Thermal correlation of the spin-½ XXZ model on the edge-decorated diamond lattice at T = 16

The infinite edge-decorated diamond lattice has sites A to F in each cell (x,y,z). The bonds are A–B, A–F(0,0,−1), B–C, B–D, B–E(−1,0,0), C–F(0,−1,0), D–F, E–F and their translates, where a bare letter means cell 0. Each site has Pauli matrices X, Y, Z, and H is the sum of −XᵢXⱼ − YᵢYⱼ + 2 ZᵢZⱼ over bonds. Bound ⟨Z₁Z₂⟩, where spin 1 is on A and spin 2 is on B, in any equilibrium state at temperature T = 16 that has all of H's symmetries.

Bounds are rounded outwards (lower ones down, upper ones up), unless marked "about". Gaps come from the printed numbers.

In equilibrium no local operator a can lower the free energy, which gives the energy–entropy balance ⟨a†[H,a]⟩/T ≥ ⟨a†a⟩ ln(⟨a†a⟩/⟨aa†⟩). The right side is convex, and so at least its tangent (1 + t)⟨a†a⟩ − c⟨aa†⟩ whenever c ≥ eᵗ.

Number the nearby sites 3 = F(0,0,−1), 4 = C, 5 = D, 6 = E(−1,0,0). Then [H, X₁] = 2iZ₁Y₂ + 4iY₁Z₂ + 2iZ₁Y₃ + 4iY₁Z₃ and [H, Z₁] = 2iY₁X₂ − 2iX₁Y₂ + 2iY₁X₃ − 2iX₁Y₃, and so on. Symmetry, with complex conjugation, reduces the averages needed below to m₁ = ⟨Z₁Z₂⟩, m₂ = ⟨X₁X₂⟩, m₃ = ⟨Z₁Z₄⟩, m₄ = ⟨Z₂Z₃⟩, m₅ = ⟨X₁X₄⟩ and m₆ = ⟨X₂X₃⟩. Each inequality is scaled to whole numbers.

For a lower bound:
a = X₁X₂ − Y₁Y₂ has ⟨a†a⟩ = 2 + 2m₁, ⟨aa†⟩ = 2 + 2m₁ and ⟨a†[H,a]⟩ = −32m₁ + 16m₂ − 24m₃ − 8m₄, and with t = 0, c = 1 gives −4m₁ + 2m₂ − 3m₃ − m₄ ≥ 0.
a = X₂ − X₁ − iY₁Z₂ + iZ₁Y₂ has ⟨a†a⟩ = 4 − 4m₁ − 8m₂, ⟨aa†⟩ = 4 + 4m₁ and ⟨a†[H,a]⟩ = 8 − 40m₁ + 16m₂ + 24m₃ + 8m₄ − 24m₅ − 8m₆, and with t = 1/4, c = 9/7 gives 9 + 107m₁ + 154m₂ + 21m₃ + 7m₄ − 21m₅ − 7m₆ ≥ 0.
a = X₂ + X₁ + iY₁Z₂ + iZ₁Y₂ has ⟨a†a⟩ = 4 − 4m₁ + 8m₂, ⟨aa†⟩ = 4 + 4m₁ and ⟨a†[H,a]⟩ = 24 − 56m₁ + 80m₂ + 24m₃ + 8m₄ + 24m₅ + 8m₆, and with t = 1, c = 11/4 gives 9 + 31m₁ − 22m₂ + 3m₃ + m₄ + 3m₅ + m₆ ≥ 0.
Added with weights 31, 2, 17, these make 171 + 617m₁ − 4m₂ + 9m₅ + 3m₆ ≥ 0. As no m exceeds 1 in size, m₁ ≥ −187/617, about −0.303.

For an upper bound:
a = X₁X₂ + Y₁Y₂ has ⟨a†a⟩ = 2 − 2m₁, ⟨aa†⟩ = 2 − 2m₁ and ⟨a†[H,a]⟩ = −32m₁ + 16m₂ + 24m₃ + 8m₄, and with t = 0, c = 1 gives −4m₁ + 2m₂ + 3m₃ + m₄ ≥ 0.
a = X₂ − X₁ + iY₁Z₂ − iZ₁Y₂ has ⟨a†a⟩ = 4 + 4m₁, ⟨aa†⟩ = 4 − 4m₁ − 8m₂ and ⟨a†[H,a]⟩ = −8 − 40m₁ + 32m₂ − 24m₃ − 8m₄, and with t = 0, c = 1 gives −1 − 21m₁ − 12m₂ − 3m₃ − m₄ ≥ 0.
a = X₂ + X₁ − iY₁Z₂ − iZ₁Y₂ has ⟨a†a⟩ = 4 + 4m₁, ⟨aa†⟩ = 4 − 4m₁ + 8m₂ and ⟨a†[H,a]⟩ = −24 − 56m₁ + 32m₂ − 24m₃ − 8m₄, and with t = −1/4, c = 11/14 gives −19 − 135m₁ + 116m₂ − 21m₃ − 7m₄ ≥ 0.
Added with weights 20, 13, 1, these make −32 − 488m₁ ≥ 0. So m₁ ≤ −4/61, about −0.066.

Imposing this for every a on k connected sites, at 12 equally spaced t up to ±0.6875, with stationarity and positive density matrices on k + 1 sites, is a semidefinite program. Gaps are relative to the size of a 14-site cluster's uncertified −0.13.
k | shapes of k sites | unknown averages | m₁ ≥ | m₁ ≤ | gap | time
1 | 2 | 2 | −1.000 | 0.202 | 925% | 0.1 s
2 | 1 | 6 | −0.254 | −0.066 | 145% | 0.1 s
3 | 2 | 24 | −0.164 | −0.098 | 51% | 1 s
4 | 2 | 110 | −0.149 | −0.106 | 33% | 28 s

At k = 3, the range is [−0.938, 1.000] without the balance inequalities, [−0.295, −0.098] with only the negative t, [−0.164, −0.086] with only the positive t, and [−0.165, −0.097] with four t up to ±0.5625. Leaving out stationarity changes neither end by as much as 0.001. At other temperatures, with the t spaced to suit, it is [−0.034, −0.029] at T = 64, [−0.071, −0.056] at T = 32, [−0.406, −0.136] at T = 8 and [−0.772, −0.140] at T = 4.